The order of the low levels of two electrons on charges 1/2, 1, 1, 1 and 1 (centred tetrahedron, R = 2 bohr)

Two electrons move in the continuum around fixed point charges: X(2), X(3), X(4) and X(5) form a regular tetrahedron, at a distance R from X(1) at its centre, where R = 2. In atomic units Ĥ = h₁ + h₂ + 1/r₁₂, with h = −∇²/2 − (1/2)/r_X(1) − 1/r_X(2) − 1/r_X(3) − 1/r_X(4) − 1/r_X(5). Energies omit the Coulomb energy among the centres, 4·(1/2)/2 + 6·1/3.266 ≈ 2.837. The point group is Td, with X(1) at (0, 0, 0) and X(2) at (1.15, 1.15, 1.15) and the others placed by symmetry. Levels are numbered 1¹A₁, 2¹A₁, … in each sector. How much of their order can be proved?

Bounds are rounded outwards (lower ones down, upper ones up). Gaps come from the printed numbers.

The states of h below −0.52 are counted by the eigenvalues above 1 of its Birman–Schwinger kernel. Expanding that in 1425 Sturmians, with a bound on the rest, shows that eigenvalue number 27 is at most 0.949, so there are only 26: 4×a₁ + 5×t₂ + 2×e + t₁. Gaussian orbitals |i⟩ approximate those, and a₁ + t₂ + e more allow for correlation. Bounds on their residuals prove h ≥ Σ eᵢ|i⟩⟨i| − 0.52(1 − P), where P projects on all 32. These are the main ones used below, with their radius about the centre of charge, their mean inverse distance from each kind of centre (which shows where they sit) and their e:

orbital | √⟨r²⟩ | ⟨1/r_X(1)⟩ | ⟨1/r_X(2)⟩ | e
1a₁ | 1.74 | 0.82 | 0.51 | −2.0014
1t₂ | 2.30 | 0.51 | 0.53 | −1.5613
2a₁ | 2.96 | 0.66 | 0.40 | −1.1018
2t₂ | 2.96 | 0.40 | 0.38 | −1.0116
1e | 3.3 | 0.36 | 0.34 | −0.9190

Without repulsion a configuration has its bare energy, the sum of its e. A state with an electron outside P is only known to lie above −2.0014 − 0.52 = −2.5214, a ceiling on every bound from these orbitals. Bazley's projection restores part of the repulsion: by Cauchy–Schwarz, 1/r₁₂ is at least the operator that is (Q r₁₂ Q)⁻¹ on a set Q of configurations and 0 elsewhere, so that replacement lowers every level. Here Q holds all 1024 products, and the true Ĥ in the same space gives upper bounds (41 s). Each gap is relative to the level's distance below the one-electron ion at −2.001.

level | leading configuration (uncertified) | its bare energy | lower | upper | gap
1¹A₁ | (1a₁)² 93% | −2.0014 − 2.0014 = −4.0028 | −3.520 | −3.501 | 1.3%
1³T₂ | 1a₁ 1t₂ 98% | −2.0014 − 1.5613 = −3.5627 | −3.215 | −3.205 | 0.83%
1¹T₂ | 1a₁ 1t₂ 87% | −2.0014 − 1.5613 = −3.5627 | −3.111 | −3.086 | 2.3%
1¹E | (1t₂)² 92% | −1.5613 − 1.5613 = −3.1226 | −2.807 | −2.798 | 1.1%
1³T₁ | (1t₂)² 98% | −1.5613 − 1.5613 = −3.1226 | −2.805 | −2.795 | 1.3%
1³A₁ | 1a₁ 2a₁ 94% | −2.0014 − 1.1018 = −3.1032 | −2.780 | −2.767 | 1.7%
2¹T₂ | 1a₁ 2t₂ 50% | −2.0014 − 1.0116 = −3.0130 | −2.736 | −2.719 | 2.4%
2¹A₁ | 1a₁ 2a₁ 73% | −2.0014 − 1.1018 = −3.1032 | −2.727 | −2.684 | 6.3%
2³T₂ | 1a₁ 2t₂ 95% | −2.0014 − 1.0116 = −3.0130 | −2.692 | −2.680 | 1.8%
1³E | 1a₁ 1e 94% | −2.0014 − 0.9190 = −2.9204 | −2.620 | −2.612 | 1.3%
3¹T₂ | 1a₁ 2t₂ 39% | −2.0014 − 1.0116 = −3.0130 | −2.616 | −2.580 | 6.2%
3¹A₁ | (1t₂)² 73% | −1.5613 − 1.5613 = −3.1226 | −2.613 | −2.579 | 5.9%
2¹E | 1a₁ 1e 84% | −2.0014 − 0.9190 = −2.9204 | −2.602 | −2.590 | 2.0%

The same calculation puts every other level at −2.536 or above, so exactly 3·1 + 2·2 + 4·3 + 1·6 + 3·9 = 52 states lie lower, counting each level's spin and spatial degeneracy. The proved order is 1¹A₁ < 1³T₂ < 1¹T₂ < {1¹E, 1³T₁} < 1³A₁ < {2¹T₂, 2¹A₁, 2³T₂} < {1³E, 3¹T₂, 3¹A₁, 2¹E}, with chains of overlapping enclosures in braces. Within braces, 2¹T₂ lies below 2³T₂; 1³E lies below 2¹E. Repulsion puts 2³T₂ below 3¹A₁, although 1a₁ 2t₂ starts 0.1096 above (1t₂)².

Separate Temple–Lehmann bounds with correlated Gaussians narrow 1¹A₁ to [−3.5057904, −3.5057573], 1³T₂ to [−3.2072550, −3.2072275], 1¹T₂ to [−3.093598, −3.093495] and 2³T₂ to [−2.6868, −2.6837].

Where one configuration makes up at least half of both a triplet and a singlet of the same symmetry, the best of these enclosures test Hund's rule. The means are those of the pure configuration in each spin:

configuration | levels | ⟨r₁₂⟩ | ⟨1/r₁₂⟩ | singlet − triplet | lower level
1a₁ 1t₂ | 1³T₂, 1¹T₂ | 3.04, 2.32 | 0.371, 0.563 | [0.1136295, 0.1137600] | triplet
1a₁ 2a₁ | 1³A₁, 2¹A₁ | 3.23, 3.04 | 0.360, 0.501 | [0.040, 0.096] | triplet
1a₁ 2t₂ | 2³T₂, 2¹T₂ | 3.25, 3.15 | 0.355, 0.407 | [−0.0523, −0.0322] | singlet
1a₁ 1e | 1³E, 2¹E | 3.48, 3.44 | 0.332, 0.364 | [0.010, 0.030] | triplet